Magnetization curves of an Ising model on the compressed body-centred tetragonal lattice, with J₁, J₂ and J₃

The infinite compressed body-centred tetragonal lattice consists of the integer points (x, y, z) with all three coordinates even or all odd, with metric R² = 2x² + 2y² + z². Each site has a spin σ = ±1, and H = Σ J σᵢσⱼ, counting each pair once, with couplings labelled by symmetry class.

class | R² | example | pairs per site
1 | 4 | (0,0,0) to (0,0,2) | 1
2 | 5 | (0,0,0) to (1,1,1) | 4
3 | 8 | (0,0,0) to (2,0,0) | 2

Bound the least energy per site E₀ at each magnetization M from 0 to 1, for (J₁, J₂, J₃) = (4, 4, 1), (12, 13, 11), (3, 2, −1) and (−4, 1, 3).

With spatial averages M = ⟨σ⟩ and C = ⟨σᵢσⱼ⟩, the energy per site is E = J₁C₁ + 4J₂C₂ + 2J₃C₃. An inequality that holds in every state of a small cluster can be averaged over all the cluster's symmetry images. That makes it a linear constraint on these moments in any configuration, periodic or not. Below, a, b, c, … are the values on a cluster's sites, in order, and brackets give the classes of their pairs. Coexisting domains of two structures attain the chord between their points (M, E). Kanamori's method proves a chord to be E₀ by writing E minus the chord as a sum of nonnegative terms.

For (4, 4, 1), E = 4C₁ + 16C₂ + 2C₃. A search of periodic cells suggests these structures, with moments (M, C₁, C₂, C₃):
I: σ = −1 only where x ≡ 0 mod 2 (2-site cell); (0, 1, −1, 1); E = −10
II: σ = −1 only where z ≡ 0 mod 3 (3-site cell); (1/3, −1/3, −1/3, 1); E = −14/3
III: σ = −1 only where x + y + z ≡ 0 mod 4 (4-site cell); (1/2, 0, 0, 0); E = 0
IV: σ = +1 everywhere; (1, 1, 1, 1); E = 22

On the tetrahedron a (1,1,−1), b (0,0,0), c (2,0,0), d (1,1,1) [ad in class 1; ab, ac, bd, cd in 2; bc in 3], ⟨(a+b+c+d−1)²⟩ = 5 − 8M + 2C₁ + 8C₂ + 2C₃ ≥ 1, as the sum is odd, so L₁ = 2 − 4M + C₁ + 4C₂ + C₃ ≥ 0.
Chord I–II is exact, as E − (16M − 10) = 4L₁ + 2(1 − C₃) ≥ 0.
On (0,0,0), (1,1,1) [in class 2], L₂ = ⟨(1−a)(1−b)⟩ = 1 − 2M + C₂ ≥ 0.
On (0,0,0), (0,0,2) [in class 1], L₃ = ⟨(1−a)(1−b)⟩ = 1 − 2M + C₁ ≥ 0.
Chord II–III is exact, as E − (28M − 14) = 2L₁ + 8L₂ + 2L₃ ≥ 0.
On (0,0,0), (2,0,0) [in class 3], L₄ = ⟨(1−a)(1−b)⟩ = 1 − 2M + C₃ ≥ 0.
Chord III–IV is exact, as E − (44M − 22) = 16L₂ + 4L₃ + 2L₄ ≥ 0.

So in a field, with energy E − hM, M = 0 for 0 < h < 16, M = 1/3 for 16 < h < 28, M = 1/2 for 28 < h < 44 and M = 1 for h > 44. A linear program at fixed M also bounds E₀, starting from the range that the one-site moment leaves each term alone (Fréchet's inequalities). The table gives its bound at the M of I, II and III as larger clusters are admitted, and the worst gap there, relative to the 10 by which I beats a random arrangement with the same M, which has E = 0.

M | 0 | 1/3 | 1/2 | gap
each term alone (Fréchet) | −22 | −22/3 | 0 | 120%
plus L on ≤ 4 sites | −10 | −14/3 | 0 | 0

For (12, 13, 11), E = 12C₁ + 52C₂ + 22C₃. The candidates are:
V: σ = −1 only where x + y + z ≡ 0, 1 mod 4 (4-site cell); (0, −1, 0, −1); E = −34
III: M = 1/2, E = 0
IV: M = 1, E = 86

On the tetrahedron a (0,0,0), b (2,0,0), c (1,−1,1), d (1,1,1) [ac, ad, bc, bd in 2; ab, cd in 3], ⟨(a+b+c+d−1)²⟩ = 5 − 8M + 8C₂ + 4C₃ ≥ 1, so L₅ = 1 − 2M + 2C₂ + C₃ ≥ 0.
Chord V–III is exact, as E − (68M − 34) = 12L₁ + 8L₄ + 2L₅ ≥ 0.
Chord III–IV is exact, as E − (172M − 86) = 52L₂ + 12L₃ + 22L₄ ≥ 0.
So M = 0 for 0 < h < 68, M = 1/2 for 68 < h < 172 and M = 1 for h > 172. At M = 0 the linear program's bound, with Fréchet's inequalities always kept, drops from −34 to −42 without L₁ and −36 without L₅. No other single L matters there.

For (3, 2, −1), E = 3C₁ + 8C₂ − 2C₃. The candidates are:
I: M = 0, E = −7
II: M = 1/3, E = −17/3
IV: M = 1, E = 9

On (0,0,0), (1,1,1), (0,0,2) [ac in 1; ab, bc in 2], (a+b+c)² ≥ 1 gives L₆ = 1 + C₁ + 2C₂ ≥ 0.
Chord I–II is exact, as E − (4M − 7) = 2L₂ + 3L₆ + 2(1 − C₃) ≥ 0.
Chord II–IV is exact, as E − (22M − 13) = 8L₂ + 3L₃ + 2(1 − C₃) ≥ 0.
So M = 0 for 0 < h < 4, M = 1/3 for 4 < h < 22 and M = 1 for h > 22. At M = 0 the linear program's bound drops from −7 to −9 without L₆. No other single L matters there.

For (−4, 1, 3), E = −4C₁ + 4C₂ + 6C₃. The candidates are:
VI: σ = −1 only where x − y ≡ 0 mod 4 (2-site cell); (0, 1, 0, −1); E = −10
VII: σ = −1 only at (0,0,0), with periods (0,0,2), (2,2,0), (2,−2,0) (4-site cell); (1/2, 1, 0, 0); E = −4
IV: M = 1, E = 6

Chord VI–VII is exact, as E − (12M − 10) = 4L₄ + 2L₅ + 4(1 − C₁) ≥ 0.
Chord VII–IV is exact, as E − (20M − 14) = 4L₂ + 6L₄ + 4(1 − C₁) ≥ 0.
So M = 0 for 0 < h < 12, M = 1/2 for 12 < h < 20 and M = 1 for h > 20. At M = 0 the linear program's bound drops from −10 to −12 without L₅. No other single L matters there.

The searches whose results were kept took 0.01 s, with candidate clusters and inequalities already listed.